Second-order bounds on the valence population of Ca in triplet CaGe

CaGe has a bond of 2.83 Å, with z pointing from Ca to Ge. Ĥ is the Coulomb Hamiltonian of 6 electrons (46 more are frozen) in 8 orbitals: 12σ² 13σ² 6π² of Hartree–Fock (ROHF) in cc-pVTZ, and the 4 virtual combinations closest to the ANO-RCC-MB space. Its rounded integrals define a finite-basis problem, not the continuum one. Energies are in Eh, with totals counted from E(ROHF) = −2752.126 Eh. The spin-averaged Fock levels are 12σ −0.531 (84% on Ge), 13σ −0.209 (55% on Ca), 6π −0.087 (91% on Ge), 14σ 0.003 (62% on Ca), 7π 0.070 (91% on Ca) and 15σ 0.172 (67% on Ca). Percentages are uncertified weights of orbitals on atoms and, below, of vectors in excitations i → a of the ROHF determinant (only the largest are listed).

ψ is the lowest of 384 ³A₂ states (in C₂v), and A is the valence population of Ca, the number of electrons in its atomic orbitals. Operators are projected on these states. Atomic orbitals are the valence ANO-RCC-MB functions, projected on the active orbitals and Löwdin-orthogonalized. Enclose ⟨A⟩ in ψ with a width quadratic in the error of the trial states φ: Ritz vectors in the Hartree–Fock determinant's Krylov spaces. A sharp floor under the second level may be used. Bounds are rounded outwards. Widths are taken from the printed bounds; other table entries, intermediate steps and diagnostics use unrounded values.

As exceptions, shares of the width and ratios quoted in the text come from the printed numbers. The bound s on the sine of φ's angle to ψ is rounded up.

The one-electron matrix of A has the rounded eigenvalues 0 (×4), 1 (×4). Filling the unrounded ones from either end with 4 up spins and 2 down spins gives A₋ = 0 ≤ A ≤ A₊ = 6. The second ³A₂ level (78% 13σ → 14σ), rounded down, is β = 0.012. A verified Cholesky factorization of Ĥ − β plus a rank-one term proves that only ψ lies below it (this step needs the whole matrix, and is not timed below). Let E and a be the means in φ, r = (Ĥ − E)φ, σ = ‖r‖ and f = (A − a)φ. By Temple and Eckart, the sine of φ's angle to ψ is at most s = σ/√(σ² + (β − E)²).

For x ⊥ φ, subtracting [Ĥ, |x⟩⟨φ| − |φ⟩⟨x|] from A leaves ⟨A⟩ unchanged since ψ is an eigenstate (the hypervirial theorem). In φ, the mean becomes a′ = a − 2⟨r, x⟩ and the spread ρ = ‖f − Kx‖, where K is Ĥ − E projected off φ. Splitting ψ along and across φ then puts ⟨A⟩ between a′ ∓ 2sρ + s²(A∓ − a′ ∓ 2σ‖x‖), and solving Kx ≈ f removes the term linear in s.

Krylov 12 has E = −0.0498 and σ = 0.006238, so s = 0.006238/√(0.006238² + 0.0618²) ≈ 0.101. It has a = 1.6534, ‖f‖ = 0.7085 and ⟨r, f⟩ = 0.000179. On f, K has mean 0.33446 and root mean square 0.37916, so the best multiple is x = (0.33446/0.37916²) f = 2.33 f, with ρ = 0.7085×√(1 − (0.33446/0.37916)²) ≈ 0.334. With x minimizing ρ among m vectors f, Kf, …:
m | ms | ρ | ‖x‖ | a′ | 2sρ | lower | upper
0 | – | 0.708 | 0 | 1.6534 | 0.142 | 1.49 | 1.84
1 | 2 | 0.334 | 1.65 | 1.6526 | 0.0671 | 1.56 | 1.77
2 | 7 | 0.183 | 2.42 | 1.6525 | 0.0367 | 1.59 | 1.74
4 | 13 | 0.0771 | 2.88 | 1.6520 | 0.0155 | 1.619 | 1.712
8 | 20 | 0.0193 | 3.06 | 1.6514 | 0.00388 | 1.630 | 1.700
16 | 27 | 0.00123 | 3.11 | 1.6509 | 0.000247 | 1.633 | 1.696
32 | 37 | 6.89×10⁻⁷ | 3.11 | 1.6509 | 1.38×10⁻⁷ | 1.633 | 1.696

At m = 8 the bounds are 1.6514 − 0.00388 − 0.0101×(1.651 + 0.038) and 1.6514 + 0.00388 + 0.0101×(4.349 + 0.038). The two terms in ρ are then 11% of the width, against 81% at m = 0. The last x is 33% 6π → 7π, 27% 13σ → 14σ and 10% 13σ → 15σ, and its largest contributions to a′ − a are −0.0029 (6π → 7π), 0.0026 (13σ → 15σ) and −0.0014 (13σ² 6π → 14σ² 7π).

Diagonalization gives 1.6510, from which these errors are counted. Each row uses the first m within 15% of its best width (before clipping to A's range), and the last column divides its width by 0.0471, the distance from ROHF's 1.6039 to the uncertified true 1.6510 (A₋ or A₊ marks a bound no better than that):
φ | dimension | σ | s | error of a | of the last a′ | width at m = 0 | m used | lower | upper | relative width
ROHF | 1 | 0.127 | 0.996 | −0.047 | −0.0043 | 6.0 | 0 | A₋ | A₊ | 130
Krylov 2 | 2 | 0.0782 | 0.880 | −0.023 | 0.0081 | 6.0 | 2 | A₋ | 5.9 | 130
Krylov 4 | 4 | 0.0453 | 0.632 | 0.011 | −0.0032 | 4.2 | 4 | 0.7 | 3.7 | 64
Krylov 6 | 6 | 0.0296 | 0.449 | 0.017 | −0.0024 | 2.6 | 8 | 1.2 | 2.6 | 30
Krylov 8 | 8 | 0.0167 | 0.265 | 0.015 | −0.0011 | 1.3 | 8 | 1.51 | 1.98 | 10
Krylov 12 | 12 | 0.00624 | 0.101 | 0.0024 | −0.00017 | 0.35 | 8 | 1.630 | 1.700 | 1.5
Krylov 16 | 16 | 0.00102 | 0.0166 | 1.9×10⁻⁵ | −4.8×10⁻⁶ | 0.049 | 16 | 1.6505 | 1.6523 | 0.038

For ROHF the commutator gains less than 15%. From Krylov 2 to Krylov 16, s falls 53-fold, the plain width 120-fold and the corrected one 3300-fold. The ROHF value, 1.60392, is first excluded by Krylov 12, and Krylov 16 proves that correlation in this space raises ⟨A⟩ by 0.0465 to 0.0484. The net charge on Ca, 2 − ⟨A⟩, lies in [0.3477, 0.3495]. Of the uncertified shift, 0.0471, changes of occupation (chiefly 12σ −0.017, 13σ −0.347, 14σ +0.323, 7π +0.036 and 15σ +0.019) supply 0.0505. The other −0.0034 is off-diagonal, A_pq times the density matrix, with its largest terms from 13σ–15σ (2×0.235×(−0.101) ≈ −0.047), 6π–7π (4×0.288×0.0249 ≈ 0.029) and 13σ–14σ (2×0.406×0.0318 ≈ 0.026).

Changing Ca–Ge from 2.83 Å, with new orbitals, Krylov 16 gives:
Ca–Ge | ROHF | range | s | m | ρ | a′ | lower | upper
2.50 Å | 1.493 | [0, 6] | 0.0098 | 16 | 0.00072 | 1.59048 | 1.59031 | 1.59092
3.30 Å | 1.754 | [0, 6] | 0.020 | 16 | 0.0016 | 1.7361 | 1.7354 | 1.7378
3.80 Å | 1.863 | [0, 6] | 0.0099 | 16 | 0.0017 | 1.84067 | 1.84045 | 1.84112
4.50 Å | 1.948 | [0, 6] | 0.0062 | 16 | 0.00096 | 1.95316 | 1.95308 | 1.95333

So ⟨A⟩ rises at each step from 2.50 Å to 4.50 Å.